Young-diagram inequalities for an SU(4) strip with four sites, one square and two heptagons per cell

For each n ∈ ℤ, the sites aₙ, bₙ, cₙ and dₙ have four states (colours), P swaps two sites, and

H = Σₙ [4 [P(aₙ, cₙ) + P(bₙ, dₙ) + P(aₙ, dₙ) + P(bₙ, aₙ₊₁) + P(dₙ, cₙ₊₁)] + 3 P(cₙ, bₙ₊₁)].

Bound the ground-state energy per cell, e, in exact rationals.

Bounds are rounded outwards (lower ones down, upper ones up), but values after ≈ are rounded to the nearest. The gap and percentages come from the printed bounds.

Averaged over n, let x = ⟨P(aₙ, cₙ) + P(bₙ, dₙ)⟩/2, y = ⟨P(aₙ, dₙ)⟩, z = ⟨P(bₙ, aₙ₊₁) + P(dₙ, cₙ₊₁)⟩/2 and u = ⟨P(cₙ, bₙ₊₁)⟩, so that e = 8x + 4y + 8z + 3u. A block here is two groups of sites, with one coupling inside each and one between them. The sum P(A) of all swaps in a group equals Σ(column − row) over the boxes of its Young diagram, which has at most four rows and is written by row lengths. The swaps across are P(A; B) = P(A ∪ B) − P(A) − P(B), and α⊗β → γ gives the diagrams of A, B and A ∪ B. A block's lowest level, averaged over its images under the lattice's symmetries, is a linear inequality on the means, and a linear program combines these.

Single bonds give x ≥ −1, y ≥ −1, z ≥ −1 and u ≥ −1, so e ≥ −8 − 4 − 8 − 3 = −23. Such blocks of three, four, five or six gain nothing in x, y, z and u alone.

Bring in the uncoupled p = ⟨P(dₙ, aₙ₊₁)⟩, which must cancel in the end:
- P(a₁, b₁, a₂, c₂; d₁) is least for [211]⊗[1] → [2111], at −5 + 2 = −3, so x + y + z + p ≥ −3.
- 2P(d₁, a₂; b₁) − P(d₁, a₂) is least for [11]⊗[1] → [111], at 2(−3 + 1) − (−1) = −3, tied with [2]⊗[1] → [21], so 2x + 2z − p ≥ −3.
Then e = (8/3)(x + y + z + p) + (8/3)(2x + 2z − p) + (4/3)y + 3u ≥ −8 − 8 − 4/3 − 3 = −61/3 ≈ −20.3333. An optimal point is x = −2/3, y = −1, z = −1, u = −1, p = −1/3.

Bring in the uncoupled q = ⟨P(aₙ, bₙ) + P(cₙ, dₙ)⟩/2, r = ⟨P(bₙ, cₙ₊₁)⟩ and t = ⟨P(aₙ, cₙ₊₁) + P(bₙ, dₙ₊₁)⟩/2, which must cancel in the end:
- 2P(a₁, a₂, c₂; b₁, d₁) − P(b₁, d₁) is least for [111]⊗[2] → [2111], at 2(−5 + 3 − 1) − 1 = −7, tied with [21]⊗[11] → [2111] and [21]⊗[2] → [221], so −x + 2y + 4z + 2p + 2q + 2r ≥ −7.
- 3P(b₁, d₁, c₂; a₁, a₂) + P(b₁, d₁, c₂) is least for [111]⊗[2] → [2111], at 3(−5 + 3 − 1) + (−3) = −12, tied with [21]⊗[11] → [2111], so 4x + 3y + 4z + 3p + 3q + r + 3t ≥ −12.
- 2P(a₁, b₁, a₂; d₁, c₂) − P(d₁, c₂) is least for [111]⊗[2] → [2111], at 2(−5 + 3 − 1) − 1 = −7, tied with [21]⊗[11] → [2111] and [21]⊗[2] → [221], so 4x + 2y − z + 2p + 2r + 2t ≥ −7.
- 3P(a₁, b₁, c₂; d₁) − P(a₁, b₁, c₂) is least for [111]⊗[1] → [1111], at 3(−6 + 3) − (−3) = −6, tied with [21]⊗[1] → [211] and [3]⊗[1] → [31], so 3x + 3y + 3z − q − r − t ≥ −6.
Then e = (16/15)(x + y + z + p) + (2/15)(−x + 2y + 4z + 2p + 2q + 2r) + (2/15)(4x + 3y + 4z + 3p + 3q + r + 3t) + (2/15)(4x + 2y − z + 2p + 2r + 2t) + (2/3)(3x + 3y + 3z − q − r − t) + 2(2x + 2z − p) + 3u ≥ −16/5 − 14/15 − 8/5 − 14/15 − 4 − 6 − 3 = −59/3 ≈ −19.6667. An optimal point is x = −5/6, y = −1/2, z = −1, u = −1, p = −2/3, q = 1/6, r = −11/12, t = −1/4.

All two-group blocks of up to six among seven consecutive sites (ordered a₁, b₁, c₁, d₁, a₂, …), with 15 unknowns, give e ≥ −137/7 ≈ −19.5714 from 6 inequalities, a separate certificate that is not printed. The uncoupled p, q, r and t were picked with hindsight, by trying subsets of the means in this program's certificate.

From above, take products of antisymmetrized blocks. A swap is −1 inside one, and between blocks its mean is the chance of equal colours. Periods of 1, 2 and 3 cells were searched.
- Single sites, repeated every cell: give colour 1 to a₁, colour 2 to b₁, colour 3 to c₁ and colour 4 to d₁. Then x = 0, y = 0, z = 0 and u = 0, so e ≤ 0.
- Pairs, repeated every cell: antisymmetrize a₁c₁ in colours {1, 2} and b₁d₁ in colours {3, 4}. Then x = −1, y = 0, z = 0 and u = 0, so e ≤ −8.
- Up to four sites, repeated every cell: antisymmetrize b₁d₁a₂c₂ in a singlet. Then x = −1, y = 1/4, z = −1 and u = 1/4, so e ≤ −57/4 = −14.25.

Numerically, weighted clusters of 8 sites certify e ≥ −19.118 (0.5 s for the best cluster tried), and a matrix-product state of bond dimension 32 certifies e ≤ −14.824 (7 s). The gap between the rational bounds −137/7 (from all two-group blocks) and −57/4 is 5.32, about 26% of the best upper bound's depth below the infinite-temperature energy of 5.75.

The matrix-product state has x = −0.963, y = −0.022, z = −0.955, u = 0.202, p = −0.915, q = 0.328, r = −0.961 and t = 0.265 (uncertified).